The magnetization curve of the spin-(1, ½, ½) Heisenberg diamond chain with bonds between its nodes

Each cell n ∈ ℤ has spins aₙ, bₙ and cₙ of lengths 1, ½ and ½ (ħ = 1), and

H = H₀ − h Sᶻ_total, with H₀ = Σₙ [aₙ·bₙ + aₙ·cₙ + bₙ·aₙ₊₁ + cₙ·aₙ₊₁ + 0.5 bₙ·cₙ − 1.5 aₙ·aₙ₊₁].

Bound M, the ground state's Sᶻ per cell, for h ≥ 0.

Bounds on energies, M and h are rounded outwards (lower ones down, upper ones up). Widths come from the printed bounds.

Let e(h) be the ground-state energy per cell. At h = 2.8, the translates of

K = 0.5 a₁·b₁ + 0.5 a₂·b₂ + a₁·c₁ + b₁·a₂ + c₁·a₂ + 0.5 b₁·c₁ − 1.5 a₁·a₂ − aᶻ₁ − 1.8 aᶻ₂ − 2 bᶻ₁ − 0.8 bᶻ₂ − 2.8 cᶻ₁

add up to H. The lowest sectors of K begin at −5.206 for total Sᶻ = ½ (18 states), −5.712 for 3/2 (12), −5.7284 for 5/2 (5) and −4.975 for 7/2 (1). So e(2.8) ≥ −5.729.

Below, L ≤ e comes in the same way from clusters of up to ten spins, with optimized weights. These are separate certificates, which are not printed, and L(2.8) = −5.575 improves on the bound from K. A matrix-product state with ⟨H₀⟩ ≤ ε and magnetization m (both rounded safely) gives e ≤ U = ε − hm, rounded up. Reversing all spins shows that M ≥ 0 for h > 0. A ground state at h is a trial state at h′, so (h′ − h)M ≤ U(h) − L(h′), and the best h′ on each side gives the last column. A cluster certificate proves M = 2 for h > 4.001.

h | ε | m | U | L | proved M
0 | −3.9549 | 0 | −3.9549 | −4.112 | within ±0.30
0.4 | −3.9291 | 0.1084 | −3.9724 | −4.132 | 0 to 0.43
0.8 | −3.8331 | 0.2673 | −4.0469 | −4.188 | 0 to 0.58
1.2 | −3.6581 | 0.4419 | −4.1883 | −4.316 | 0.07 to 0.76
1.6 | −3.3994 | 0.6264 | −4.4016 | −4.508 | 0.26 to 0.93
2 | −3.0531 | 0.8187 | −4.6905 | −4.794 | 0.46 to 1.11
2.4 | −2.6155 | 1.0175 | −5.0575 | −5.144 | 0.68 to 1.30
2.8 | −2.0826 | 1.2224 | −5.5053 | −5.575 | 0.90 to 1.50
3.2 | −1.4453 | 1.4347 | −6.0363 | −6.103 | 1.15 to 1.66
3.6 | −0.6707 | 1.6623 | −6.6549 | −6.699 | 1.37 to 1.81
4 | 0.62501 | 2 | −7.37499 | −7.37501 | 1.68 to 2
4.4 | 0.625 | 2 | −8.175 | −8.175 | 2

The trial magnetization rises at every step of this grid until it saturates.

At h = 2, the rows 1.2 and 2.8 give (−4.316 + 4.6905)/0.8 ≤ M ≤ (−4.6905 + 5.575)/0.8. That interval depends on the cluster (a run of sites in the order a₁, b₁, c₁, a₂, …) as follows. The row a₁…b₂ beats the −5.729 of K on the same cluster, because K has simple weights in place of the optimal ones.

best of up to three clusters of each length, by the sum of both L | L(1.2) | L(2.8) | M(2) | width, as a part of saturation | time
a₁…a₂ | −4.773 | −5.804 | 0 to 1.40 | 70% | 0.06 s
a₁…b₂ | −4.638 | −5.713 | 0.06 to 1.28 | 61% | 0.08 s
a₁…c₂ | −4.496 | −5.686 | 0.24 to 1.25 | 51% | 0.2 s
a₁…a₃ | −4.395 | −5.635 | 0.36 to 1.19 | 42% | 0.3 s
a₁…b₃ | −4.354 | −5.609 | 0.42 to 1.15 | 37% | 1 s
a₁…c₃ | −4.331 | −5.581 | 0.44 to 1.12 | 34% | 2 s
first table (up to 10 spins) | −4.316 | −5.575 | 0.46 to 1.11 | 33% | 6 s

The rounded table can't prove an exactly flat plateau, but it limits how wide one can be. A state of magnetization M has ⟨H₀⟩ ≥ L + hM for every row of the first table. To be a ground state it must lie at or below every trial energy, which is possible only between the fields listed here for chosen values of M.

M | ⟨H₀⟩ ≥ | lowest h | highest h
0 | −4.112 | 0 | (−3.6581 + 4.112)/0.4419 ≤ 1.03
1 | −2.744 | (−2.744 + 3.3994)/(1 − 0.6264) ≥ 1.75 | (−2.0826 + 2.744)/(1.2224 − 1) ≤ 2.98